# A lower bound that keeps the on-site repulsion, by freezing one spin at a time: one C–C σ bond and one C–H σ bond of bicyclo[1.1.1]pentane

Bicyclo[1.1.1]pentane (C₅H₈, SMILES C1C2CC1C2, with its heavy atoms numbered from the left). Bond lengths in Å: C3–C4 1.54; C4–H11 1.08. We keep 4 electrons in 4 atom-centred combinations of RHF/6-31G* orbitals, and freeze the other 34. They are 1 = sp(C3→C4), 2 = sp(C4→C3), 3 = sp(C4→H11), 4 = s(H11). Only the Coulomb integrals (pp|qq) and the larger exchange integrals (pq|pq) are kept, and the mean field of the others is included in h.

H = Σ h_pq E_pq + ½ Σ (pq|rs) (E_pq E_rs − δ_qr E_ps), where E_pq = a†_p↑ a_q↑ + a†_p↓ a_q↓. It is defined by these rounded integrals, in units of 10 millihartree, with h_pq = h_qp and (pq|rs) = (qp|rs) = (rs|pq). Any others are zero.
h11 = −151, h22 = −192, h33 = −194, h44 = −146, h12 = −39, h13 = −2, h14 = −6, h23 = −7, h24 = −1, h34 = −43
(11|11) = 77, (11|22) = 48, (11|33) = 35, (11|44) = 24, (22|22) = 79, (22|33) = 65, (22|44) = 38, (33|33) = 84, (33|44) = 51, (44|44) = 80
(23|23) = 6

Proved bounds are rounded outwards, gaps and percentages come from the printed bounds, and a number after “at most” is rounded up. Means, estimates and other approximate numbers below are rounded one at a time, so a list of them can miss its exact total in the last digit, and one that shows as zero may just be small.

The aim is to bound the lowest energy E of 4 electrons from below, by an argument whose matrices have only one row for each orbital. Write n1 = E_11, T12 = E_12 + E_21 and so on, and |A|² = A†A.

## A trial state

For an upper bound use a Gutzwiller state ψ. Start from the determinant with these molecular orbitals, given as unnormalized combinations of orbitals 1 to 4:
two electrons in each of (10, 9, 0, 0) and (0, 0, 1, 1)
Expand it in occupations of the original orbitals, and multiply each term by g_p for every doubly occupied p, with g = (0.75, 0.9, 0.95, 0.75).
Summing exactly over its 16 determinants gives, for the occupations and the main hops,
⟨n1⟩ ≈ 1.01, ⟨n2⟩ ≈ 0.99, ⟨n3⟩ ≈ 1.10, ⟨n4⟩ ≈ 0.90, ⟨T12⟩ ≈ 1.96, ⟨T14⟩ ≈ 0.00, ⟨T23⟩ ≈ 0.00, ⟨T34⟩ ≈ 1.96
The one-electron part of H has the mean −848.14 and the repulsion 286.34, both rounded up, so E ≤ −561.80.

## Dropping the fluctuations

Measure the charges from round values near their means, δn = n − (1, 1, 1.1, 0.9), and let W = ½ Σ (pp|qq) δn_p δn_q, summed over all p and q. Each exchange integral contributes ½ (pq|pq)(T_pq² − n_p − n_q) to H. Centre its square in the same way, and let
X = 3 T23²
Then
H − W − X = −425.51 − 4.4 n1 − 1.8 n2 − 0.7 n3 + 4.1 n4 − 39 T12 − 2 T13 − 6 T14 − 7 T23 − T24 − 43 T34
Call the matrix of this one-electron operator F. Its eigenvalues, rounded down and checked exactly, are −49.78, −33.72, 33.66 and 47.03. The Coulomb matrix (pp|qq) is positive definite, so dropping W and X and filling the lowest levels gives Onsager's bound, E ≥ −425.51 − 2·49.78 − 2·33.72 = −592.51.

That is about 30.71 below the upper bound, and ⟨W⟩ in ψ accounts for 24.90 of it, because hopping keeps the charges fluctuating:
⟨δn1²⟩ ≈ 0.40, ⟨δn2²⟩ ≈ 0.40, ⟨δn3²⟩ ≈ 0.41, ⟨δn4²⟩ ≈ 0.41

## How much on-site repulsion can be kept

The next argument can handle on-site terms ½ u_p δn_p², so take as much of them out of W as leaves the rest a sum of squares. Then Σ u_p c_p² can't exceed Σ (pp|qq) c_p c_q for any charges c that add up to zero. The tightest limits from moving one charge between two orbitals, along with the tightest for each orbital, are
u1 + u2 ≤ 60, u2 + u3 ≤ 33, u3 + u4 ≤ 62
W is smallest on a pattern of charges near c = (−1, 3, −3, 1), which gives the limit u1 + 9 u2 + 9 u3 + u4 ≤ 250.
Each unit of u_p gains about ½ ⟨δn_p²⟩, and the estimates here use unrounded values. Equal values can go up to about 12.4, for an estimated gain of 10.1. By this estimate, it is better to spend where the fluctuation is largest for its coefficient in these limits. Within the limits from every possible c, we maximize a weighted sum of the √(u_p + ū), where ū is the limit for equal values. We try weighting by the fluctuations, and then by how fast each u_p raises the next argument's bound, and keep the u with the higher bound. Tuning numerically gives
u = (36, 5, 6, 39), with an estimated gain of 17.6.
With these values, the rest of W is smallest on a pattern of charges near c = (1, −1, 1, −1), which gives the limit u1 + u2 + u3 + u4 ≤ 90.
The δn add up to zero, so eliminate δn4 from W′ = W − ½ Σ u_p δn_p² and complete the square in each of the others in turn. The weights are about 17, 8.8 and 1.0, all positive, so W′ ≥ 0, and dropping it leaves a Hubbard model.

## Freezing one spin at a time

Let z_p = n_p − 1 and s_pσ = 2 a†_pσ a_pσ − 1, which is ±1. Then ½ u_p z_p² = Δ_p (1 + s_p↑ s_p↓), with Δ = u/4. Following Langer and Mattis, give half of this interaction to each spin. The up electrons then move in a potential ±Δ_p that the down electrons set:
K↑ = Σ M_pq (a†_p↑ a_q↑ − ½ δ_pq), with M_pq = f_pq + δ_pq Δ_p s_p↓,
and likewise for K↓. Off the diagonal, f = F. On it, f_pp = F_pp − u_p z̄_p − μ − v_p, where z̄ = z − δn is roughly the mean of z, and μ is a chemical potential, which is tuned, and usually puts zero between the filled and empty eigenvalues of f, or near a half-filled one. The terms v_p z_p are held back to cancel ones that the squares will produce, so v is adjusted to match those, both before and after the squares are rounded. Take
Δ = (9, 1.25, 1.5, 9.75)
z̄ = (0, 0, 0.1, −0.1)
μ = 0
v = (0, 0.1, −0.2, 0.7)
Then f has the diagonal (−4.4, −1.9, −1.1, 7.3). The constant gains tr F + Σ Δ + ½ Σ u z̄² + μ Σ z, and becomes −425.51 − 2.8 + 21.5 + 0.225 = −406.585. So
H ≥ K↑ + K↓ − 406.585 + 0.1 z2 − 0.2 z3 + 0.7 z4

For two vectors χ and φ, let C = Σ χ_p a_p↑ and B = Σ (Mφ)_p a_p↑. The s_p↓ commute with every a_q↑, so B†B + BB† is just |Mφ|², and the terms with six fermion operators cancel between these two squares:
|wC + B|² + |wC† − B†|² = w² |χ|² + |Mφ|² + w ([C†, B] + [B†, C])
If the χ and φ run over dual bases, the commutators add up to 4K↑. Since s² = 1, |Mφ|² = φ·Qφ + 2 Σ Δ_p φ_p (fφ)_p s_p↓, where Q = f² + Δ². So, dividing by 4w and adding the two spins,
K↑ + K↓ ≥ −Σ (w |χ|² + φ·Qφ/w)/2 − Σ r_p z_p, with r_p = Δ_p Σ φ_p (fφ)_p/w,
where the unlabelled sums run over the basis, and each member has its own w > 0. Call the first sum the cost. The lower triangle of Q, rounded, is
1: 1661
2: 266, 1576
3: 542, 142, 1905
4: 108, 530, −248, 2034

## Choosing the basis

The simplest choice makes χ = φ each orbital in turn, with w = √Q_pp. The cost is then about 40.8 + 39.7 + 43.7 + 45.1 = 169.3, which would give about −575.9 if the terms in z still cancelled. That wastes the off-diagonal part of Q. Replacing the basis vector φ⁽ᵏ⁾ by φ⁽ᵏ⁾ − x φ⁽ʲ⁾, and χ⁽ʲ⁾ by χ⁽ʲ⁾ + x χ⁽ᵏ⁾, keeps the bases dual. To second order it is best at x = Q_jk/(w_j (w_j + w_k)), where it gains Q_jk²/(2 w_j w_k (w_j + w_k)). These are the pairs with a Q_jk that is not rounded to zero, or the twelve largest if there are more, worked out from the unrounded Q.

| j, k | x | estimated gain |
| --- | --- | --- |
| 1, 2 | 0.08 | 0.27 |
| 1, 3 | 0.16 | 0.98 |
| 1, 4 | 0.03 | 0.04 |
| 2, 3 | 0.04 | 0.07 |
| 2, 4 | 0.16 | 0.92 |
| 3, 4 | −0.06 | 0.18 |

No basis can bring the cost below the trace of √Q, which is about 166.7. That is reached when Σ w χχᵀ = √Q, so take the χ from completing squares in √Q, which to first order gives the x above. We choose the basis before the last adjustment of v, and so with a Q slightly different from the one shown. The dual vectors φ form a triangular matrix. Round it to one decimal, move entries below its diagonal by 0.1 where that lowers the cost, and drop those that gain almost nothing. The χ are then the exact duals of the φ, and are shown rounded. Each w is near √(φ·Qφ/|χ|²), and each cost (w |χ|² + φ·Qφ/w)/2 is rounded up.

| φ | χ | φ·Qφ | w | cost |
| --- | --- | --- | --- | --- |
| (1, 0, 0, 0) | (1, 0.1, 0.2, 0) | 1661 | 40 | 41.77 |
| (−0.1, 1, 0, 0) | (0, 1, 0, 0.2) | 1539.6 | 38 | 40.02 |
| (−0.2, 0, 1, 0) | (0, 0, 1, −0.1) | 1755 | 42 | 42.11 |
| (0, −0.2, 0.1, 1) | (0, 0, 0, 1) | 1849.4 | 43 | 43.01 |

They give r ≈ (−0.03, 0.07, −0.17, 0.73). Since |z_p| ≤ 1, what is left of Σ (v_p − r_p) z_p is at least −0.12. Hence
E ≥ −406.585 − 41.77 − 40.02 − 42.11 − 43.01 − 0.12 = −573.615
which closes 62% of the gap between Onsager's bound and the upper bound.

## Where the slack is

The lower bound is at most 11.82 below the upper bound. Evaluating each nonnegative part in ψ shows where that slack lies.

| part | slack |
| --- | --- |
| W′, the repulsion that was dropped | 7.34 |
| X, the exchange squares | 3.00 |
| the squares of the first row | 0.11 |
| the squares of the second row | 0.60 |
| the squares of the third row | 0.43 |
| the squares of the fourth row | 0.19 |
| rounding, and the leftover terms in z | 0.14 |
| rounding of the total and of the rows above | 0.01 |

## Result

So, rounding outwards, −573.62 ≤ E ≤ −561.80 is proved for this Hamiltonian. The window is 11.82 wide (about 118 millihartree). Diagonalizing in floating point gives E ≈ −562.06, which isn't part of the proof.

# The same method for one C–C σ bond and one C–H σ bond of bicyclo[1.1.1]pentane with its C4–H11 bond stretched to 1.65 Å

Bicyclo[1.1.1]pentane (C₅H₈, SMILES C1C2CC1C2, with its heavy atoms numbered from the left), with its C4–H11 bond stretched from 1.08 to 1.65 Å. Bond lengths in Å: C3–C4 1.54. We keep 4 electrons in 4 atom-centred combinations of RHF/6-31G* orbitals, and freeze the other 34. They are 1 = sp(C3→C4), 2 = sp(C4→C3), 3 = sp(C4→H11), 4 = s(H11). Only the Coulomb integrals (pp|qq) and the larger exchange integrals (pq|pq) are kept, and the mean field of the others is included in h.

H = Σ h_pq E_pq + ½ Σ (pq|rs) (E_pq E_rs − δ_qr E_ps), where E_pq = a†_p↑ a_q↑ + a†_p↓ a_q↓. It is defined by these rounded integrals, in units of 10 millihartree, with h_pq = h_qp and (pq|rs) = (qp|rs) = (rs|pq). Any others are zero.
h11 = −146, h22 = −179, h33 = −172, h44 = −131, h12 = −39, h13 = 1, h14 = −3, h23 = −8, h34 = −20
(11|11) = 77, (11|22) = 48, (11|33) = 34, (11|44) = 21, (22|22) = 80, (22|33) = 60, (22|44) = 29, (33|33) = 72, (33|44) = 37, (44|44) = 68
(23|23) = 6

The aim is to bound the lowest energy E of 4 electrons from below, by an argument whose matrices have only one row for each orbital.

## A trial state

For an upper bound use a Gutzwiller state ψ. Start from the determinant with these molecular orbitals, given as unnormalized combinations of orbitals 1 to 4:
two electrons in each of (50, 42, 2, −1) and (−1, 2, 32, 50)
Expand it in occupations of the original orbitals, and multiply each term by g_p for every doubly occupied p, with g = (0.7, 1, 1, 0.45).
Summing exactly over its 36 determinants gives, for the occupations and the main hops,
⟨n1⟩ ≈ 1.00, ⟨n2⟩ ≈ 1.00, ⟨n3⟩ ≈ 0.97, ⟨n4⟩ ≈ 1.03, ⟨T12⟩ ≈ 1.96, ⟨T23⟩ ≈ 0.15, ⟨T34⟩ ≈ 1.84
The one-electron part of H has the mean −741.11 and the repulsion 247.74, both rounded up, so E ≤ −493.37.

## Dropping the fluctuations

Measure the charges from round values near their means, δn = n − (1, 1, 1, 1), and let W = ½ Σ (pp|qq) δn_p δn_q, summed over all p and q. Each exchange integral contributes ½ (pq|pq)(T_pq² − n_p − n_q) to H. Centre its square in the same way, and let
X = 3(T23 − 0.2)²
Then
H − W − X = −377.62 − 4.5 n1 − 5 n2 − 8 n3 − 10 n4 − 39 T12 + T13 − 3 T14 − 6.8 T23 − 20 T34
Its eigenvalues, rounded down and checked exactly, are −45, −27.91, 9.85 and 35.54. The Coulomb matrix (pp|qq) is positive definite, so dropping W and X and filling the lowest levels gives Onsager's bound, E ≥ −377.62 − 2·45 − 2·27.91 = −523.44.

That is about 30.07 below the upper bound, and ⟨W⟩ in ψ accounts for 22.88 of it, because hopping keeps the charges fluctuating:
⟨δn1²⟩ ≈ 0.41, ⟨δn2²⟩ ≈ 0.41, ⟨δn3²⟩ ≈ 0.31, ⟨δn4²⟩ ≈ 0.31

## How much on-site repulsion can be kept

The next argument can handle on-site terms ½ u_p δn_p², so take as much of them out of W as leaves the rest a sum of squares. Then Σ u_p c_p² can't exceed Σ (pp|qq) c_p c_q for any charges c that add up to zero. The tightest limits from moving one charge between two orbitals, along with the tightest for each orbital, are
u1 + u2 ≤ 61, u2 + u3 ≤ 32, u3 + u4 ≤ 66
W is smallest on a pattern of charges near c = (1, −3, 3, −1), which gives the limit u1 + 9 u2 + 9 u3 + u4 ≤ 259.
Equal values can go up to about 12.9, for an estimated gain of 9.3. Tuning numerically gives
u = (36, 8, 6, 38), with an estimated gain of 15.9.
With these values, the rest of W is smallest on a pattern of charges near c = (−1, 1, −1, 1), which gives the limit u1 + u2 + u3 + u4 ≤ 91.
The δn add up to zero, so eliminate δn4 from W′ = W − ½ Σ u_p δn_p² and complete the square in each of the others in turn. The weights are about 15, 8.5 and 0.61, all positive, so W′ ≥ 0, and dropping it leaves a Hubbard model.

## Freezing one spin at a time

Take
Δ = (9, 2, 1.5, 9.5)
z̄ = (0, 0, 0, 0)
μ = −8
v = (−0.1, 0, 0, −0.6)
Then f has the diagonal (3.6, 3, 0, −1.4). The constant gains tr F + Σ Δ + ½ Σ u z̄² + μ Σ z, and becomes −377.62 − 27.5 + 22 = −383.12. So
H ≥ K↑ + K↓ − 383.12 − 0.1 z1 − 0.6 z4

The lower triangle of Q, rounded, is
1: 1625
2: −264, 1580
3: 329, −59, 449
4: −27, 253, 25, 501

## Choosing the basis

The simplest choice makes χ = φ each orbital in turn, with w = √Q_pp. The cost is then about 40.3 + 39.8 + 21.2 + 22.4 = 123.7, which would give about −506.8 if the terms in z still cancelled. That wastes the off-diagonal part of Q. These are the pairs with a Q_jk that is not rounded to zero, or the twelve largest if there are more, worked out from the unrounded Q.

| j, k | x | estimated gain |
| --- | --- | --- |
| 1, 2 | −0.08 | 0.27 |
| 1, 3 | 0.13 | 1.03 |
| 1, 4 | −0.01 | 0.01 |
| 2, 3 | −0.02 | 0.03 |
| 2, 4 | 0.10 | 0.58 |
| 3, 4 | 0.03 | 0.02 |

No basis can bring the cost below the trace of √Q, which is about 121.7. That is reached when Σ w χχᵀ = √Q, so take the χ from completing squares in √Q, which to first order gives the x above.

| φ | χ | φ·Qφ | w | cost |
| --- | --- | --- | --- | --- |
| (1, 0, 0, 0) | (1, −0.1, 0.1, −0.01) | 1625 | 40 | 40.72 |
| (0.1, 1, 0, 0) | (0, 1, 0, 0.1) | 1544 | 39 | 39.49 |
| (−0.1, 0, 1, 0) | (0, 0, 1, 0) | 400 | 20 | 20 |
| (0, −0.1, 0, 1) | (0, 0, 0, 1) | 466.41 | 22 | 21.61 |

They give r ≈ (−0.110, −0.043, −0.008, −0.605). Since |z_p| ≤ 1, what is left of Σ (v_p − r_p) z_p is at least −0.07. Hence
E ≥ −383.12 − 40.72 − 39.49 − 20 − 21.61 − 0.07 = −505.01
which closes 61% of the gap between Onsager's bound and the upper bound.

## Where the slack is

The lower bound is at most 11.64 below the upper bound.

| part | slack |
| --- | --- |
| W′, the repulsion that was dropped | 6.96 |
| X, the exchange squares | 2.99 |
| the squares of the first row | 0.12 |
| the squares of the second row | 0.35 |
| the squares of the third row | 1.05 |
| the squares of the fourth row | 0.07 |
| rounding, and the leftover terms in z | 0.09 |
| rounding of the total and of the rows above | 0.01 |

## Result

So −505.01 ≤ E ≤ −493.37 is proved for this Hamiltonian. The window is 11.64 wide (about 116 millihartree). Diagonalizing in floating point gives E ≈ −493.70, which isn't part of the proof.

# The same method for one C–C σ bond and one C–H σ bond of bicyclo[1.1.1]pentane with its C4–H11 bond stretched to 2.30 Å

Bicyclo[1.1.1]pentane (C₅H₈, SMILES C1C2CC1C2, with its heavy atoms numbered from the left), with its C4–H11 bond stretched from 1.08 to 2.30 Å. Bond lengths in Å: C3–C4 1.54. We keep 4 electrons in 4 atom-centred combinations of RHF/6-31G* orbitals, and freeze the other 34. They are 1 = sp(C3→C4), 2 = sp(C4→C3), 3 = sp(C4→H11), 4 = s(H11). Only the Coulomb integrals (pp|qq) and the larger exchange integrals (pq|pq) are kept, and the mean field of the others is included in h.

H = Σ h_pq E_pq + ½ Σ (pq|rs) (E_pq E_rs − δ_qr E_ps), where E_pq = a†_p↑ a_q↑ + a†_p↓ a_q↓. It is defined by these rounded integrals, in units of 10 millihartree, with h_pq = h_qp and (pq|rs) = (qp|rs) = (rs|pq). Any others are zero.
h11 = −141, h22 = −170, h33 = −151, h44 = −112, h12 = −39, h13 = 5, h14 = −1, h23 = −8, h24 = 1, h34 = −11
(11|11) = 77, (11|22) = 48, (11|33) = 34, (11|44) = 17, (22|22) = 80, (22|33) = 58, (22|44) = 23, (33|33) = 63, (33|44) = 28, (44|44) = 59
(23|23) = 5

The aim is to bound the lowest energy E of 4 electrons from below, by an argument whose matrices have only one row for each orbital.

## A trial state

For an upper bound use a Gutzwiller state ψ. Start from the determinant with these molecular orbitals, given as unnormalized combinations of orbitals 1 to 4:
two electrons in each of (50, 43, 2, 0) and (−3, 1, 19, 50)
Expand it in occupations of the original orbitals, and multiply each term by g_p for every doubly occupied p, with g = (0.7, 0.95, 1, 0.25).
Summing exactly over its 36 determinants gives, for the occupations and the main hops,
⟨n1⟩ ≈ 1.01, ⟨n2⟩ ≈ 1.01, ⟨n3⟩ ≈ 0.88, ⟨n4⟩ ≈ 1.11, ⟨T12⟩ ≈ 1.94, ⟨T13⟩ ≈ −0.11, ⟨T23⟩ ≈ 0.21, ⟨T34⟩ ≈ 1.60
The one-electron part of H has the mean −665.14 and the repulsion 219.72, both rounded up, so E ≤ −445.42.

## Dropping the fluctuations

Measure the charges from round values near their means, δn = n − (1, 1, 0.9, 1.1), and let W = ½ Σ (pp|qq) δn_p δn_q, summed over all p and q. Each exchange integral contributes ½ (pq|pq)(T_pq² − n_p − n_q) to H. Centre its square in the same way, and let
X = 2.5(T23 − 0.2)²
Then
H − W − X = −342.33 − 5.2 n1 − 7 n2 − 5.5 n3 − 11.4 n4 − 39 T12 + 5 T13 − T14 − 7 T23 + T24 − 11 T34
Its eigenvalues, rounded down and checked exactly, are −45.18, −20.13, 1.19 and 35. The Coulomb matrix (pp|qq) is positive definite, so dropping W and X and filling the lowest levels gives Onsager's bound, E ≥ −342.33 − 2·45.18 − 2·20.13 = −472.95.

That is about 27.53 below the upper bound, and ⟨W⟩ in ψ accounts for 19.27 of it, because hopping keeps the charges fluctuating:
⟨δn1²⟩ ≈ 0.40, ⟨δn2²⟩ ≈ 0.40, ⟨δn3²⟩ ≈ 0.22, ⟨δn4²⟩ ≈ 0.21

## How much on-site repulsion can be kept

The next argument can handle on-site terms ½ u_p δn_p², so take as much of them out of W as leaves the rest a sum of squares. Then Σ u_p c_p² can't exceed Σ (pp|qq) c_p c_q for any charges c that add up to zero. The tightest limits from moving one charge between two orbitals, along with the tightest for each orbital, are
u1 + u2 ≤ 61, u2 + u3 ≤ 27, u3 + u4 ≤ 66
W is smallest on a pattern of charges near c = (1, −4, 4, −1), which gives the limit u1 + 16 u2 + 16 u3 + u4 ≤ 382.
Equal values can go up to about 11.1, for an estimated gain of 6.9. Tuning numerically gives
u = (45, 3, 13, 20), with an estimated gain of 13.1.
With these values, the rest of W is smallest on a pattern of charges near c = (−1, 2, −2, 1), which gives the limit u1 + 4 u2 + 4 u3 + u4 ≤ 134.
The δn add up to zero, so eliminate δn4 from W′ = W − ½ Σ u_p δn_p² and complete the square in each of the others in turn. The weights are about 19, 5.1 and 0.62, all positive, so W′ ≥ 0, and dropping it leaves a Hubbard model.

## Freezing one spin at a time

Take
Δ = (11.25, 0.75, 3.25, 5)
z̄ = (0, 0, −0.1, 0.1)
μ = −9
v = (−0.1, −0.1, 0.8, −1.3)
Then f has the diagonal (3.9, 2.1, 4, −3.1). The constant gains tr F + Σ Δ + ½ Σ u z̄² + μ Σ z, and becomes −342.33 − 29.1 + 20.25 + 0.165 = −351.015. So
H ≥ K↑ + K↓ − 351.015 − 0.1 z1 − 0.1 z2 + 0.8 z3 − 1.3 z4

The lower triangle of Q, rounded, is
1: 1689
2: −270, 1576
3: 324, −249, 222
4: −95, 115, −22, 158

## Choosing the basis

The simplest choice makes χ = φ each orbital in turn, with w = √Q_pp. The cost is then about 41.1 + 39.7 + 14.9 + 12.6 = 108.3, which would give about −459.3 if the terms in z still cancelled. That wastes the off-diagonal part of Q. These are the pairs with a Q_jk that is not rounded to zero, or the twelve largest if there are more, worked out from the unrounded Q.

| j, k | x | estimated gain |
| --- | --- | --- |
| 1, 2 | −0.08 | 0.28 |
| 1, 3 | 0.14 | 1.53 |
| 1, 4 | −0.04 | 0.16 |
| 2, 3 | −0.11 | 0.96 |
| 2, 4 | 0.06 | 0.25 |
| 3, 4 | −0.05 | 0.05 |

No basis can bring the cost below the trace of √Q, which is about 105.1. That is reached when Σ w χχᵀ = √Q, so take the χ from completing squares in √Q, which to first order gives the x above.

| φ | χ | φ·Qφ | w | cost |
| --- | --- | --- | --- | --- |
| (1, 0, 0, 0) | (1, −0.1, 0.11, −0.01) | 1688.77 | 41 | 41.55 |
| (0.1, 1, 0, 0) | (0, 1, −0.1, 0.1) | 1538.9 | 39 | 39.62 |
| (−0.1, 0.1, 1, 0) | (0, 0, 1, 0) | 145 | 12 | 12.05 |
| (0, −0.1, 0, 1) | (0, 0, 0, 1) | 150.4 | 12 | 12.27 |

They give r ≈ (−0.110, −0.058, 0.758, −1.333). Since |z_p| ≤ 1, what is left of Σ (v_p − r_p) z_p is at least −0.13. Hence
E ≥ −351.015 − 41.55 − 39.62 − 12.05 − 12.27 − 0.13 = −456.635
which closes 59% of the gap between Onsager's bound and the upper bound.

## Where the slack is

The lower bound is at most 11.22 below the upper bound.

| part | slack |
| --- | --- |
| W′, the repulsion that was dropped | 6.14 |
| X, the exchange squares | 2.47 |
| the squares of the first row | 0.19 |
| the squares of the second row | 0.79 |
| the squares of the third row | 0.92 |
| the squares of the fourth row | 0.56 |
| rounding, and the leftover terms in z | 0.14 |
| rounding of the total and of the rows above | 0.01 |

## Result

So, rounding outwards, −456.64 ≤ E ≤ −445.42 is proved for this Hamiltonian. The window is 11.22 wide (about 112 millihartree). Diagonalizing in floating point gives E ≈ −445.72, which isn't part of the proof.